A ring of 17 squares around 1/6 of a flux quantum

· A B C ·
D E F G H
I ○ J K ·
L M N · ·
O P Q · ·

A flux f = 1/6 threads the hole ○, and the lettered unit squares are field-free, with Neumann walls. Bound the lowest eigenvalue λ₁ of the continuum magnetic Laplacian.

Bounds, including those on the difference between two levels, are rounded outwards (lower ones down, upper ones up). Gaps and that difference come from the printed bounds.

For an upper bound, let ψ have constant modulus, and let its phase change only across the strips from the hole to the outside: I of length 1; AE, JK and MP of length 2. They add like resistors, to Σ1/length = 5/2, so λ₁ ≤ (π/3)²/(17×5/2) ≤ 0.0259.

From below, split ψ into its means on the squares and a remainder, which costs at least π². That gives 1/λ₁ ≤ 1/a + 1/π², where a is the lowest level of the squares' graph Laplacian, with the phase π/3 on LM and OP. Less 0.0094, that matrix has these Gaussian pivots:

square | neighbours | diagonal | pivot
A | B E | 1.9906 | 1.991
B | A C F | 2.9906 | 2.488
C | B G | 1.9906 | 1.589
D | E I | 1.9906 | 1.991
E | A D F | 2.9906 | 1.859
F | B E G J | 3.9906 | 2.642
G | C F H K | 3.9906 | 2.674
H | G | 0.9906 | 0.617
I | D L | 1.9906 | 1.284
J | F K N | 2.9906 | 2.430
K | G J | 1.9906 | 0.658
L | I M O | 2.9906 | 2.155
M | L N P | 2.9906 | 2.526
N | J M Q | 2.9906 | 1.671
O | L P | 1.9906 | 1.401
P | M O Q | 2.9906 | 1.383
Q | N P | 1.9906 | 0.00012

All 17 are positive, so a > 0.0094 and λ₁ ≥ 0.00939. On Crouzeix–Raviart triangles of diameter h:

h | edges | Liu's bound | linear Ritz | gap/Ritz | time
1 | 114 | 0.0105 | 0.0140 | 25% | 20 ms
1/2 | 432 | 0.0114 | 0.0129 | 12% | 40 ms
1/4 | 1680 | 0.01179 | 0.01236 | 4.6% | 80 ms
1/8 | 6624 | 0.01195 | 0.01218 | 1.9% | 0.3 s

Given Liu's bound on a higher level, Lehmann–Goerisch with quartic elements encloses two.

f | graph bound | given | λ₁ | λ₂ | strips' bound
1/10 | 0.00340 | λ₃ ≥ 0.612 | 0.004385 to 0.004386 | 0.2605 to 0.2606 | 2π²/2125 ≤ 0.00929
1/6 | 0.00939 | λ₃ ≥ 0.623 | 0.01206 to 0.01207 | 0.2440 to 0.2441 | 2π²/765 ≤ 0.0259
1/5 | 0.0133 | λ₃ ≥ 0.63 | 0.01725 to 0.01726 | 0.2336 to 0.2337 | 8π²/2125 ≤ 0.0372
3/10 | 0.0292 | λ₃ ≥ 0.651 | 0.03752 to 0.03753 | 0.1980 to 0.1981 | 18π²/2125 ≤ 0.0837
2/5 | 0.0483 | λ₃ ≥ 0.667 | 0.06207 to 0.06208 | 0.1622 to 0.1623 | 32π²/2125 ≤ 0.149
9/20 | 0.0566 | λ₃ ≥ 0.672 | 0.07274 to 0.07275 | 0.1485 to 0.1486 | 81π²/4250 ≤ 0.189
1/2 | 0.0603 | λ₃ ≥ 0.673 | 0.07740 to 0.07741 | 0.1428 to 0.1429 | 2π²/85 ≤ 0.233

At f = 1/2 they avoid crossing by 0.0653 to 0.0655, and the lower quartic state has these probabilities, in percent and uncertified:

   ·  6.9  8.8 10.3    ·
 1.9  5.1  8.2 10.1 11.5
 0.2    ○  7.5  9.3    ·
 1.2  3.1  5.4    ·    ·
 2.4  3.5  4.6    ·    ·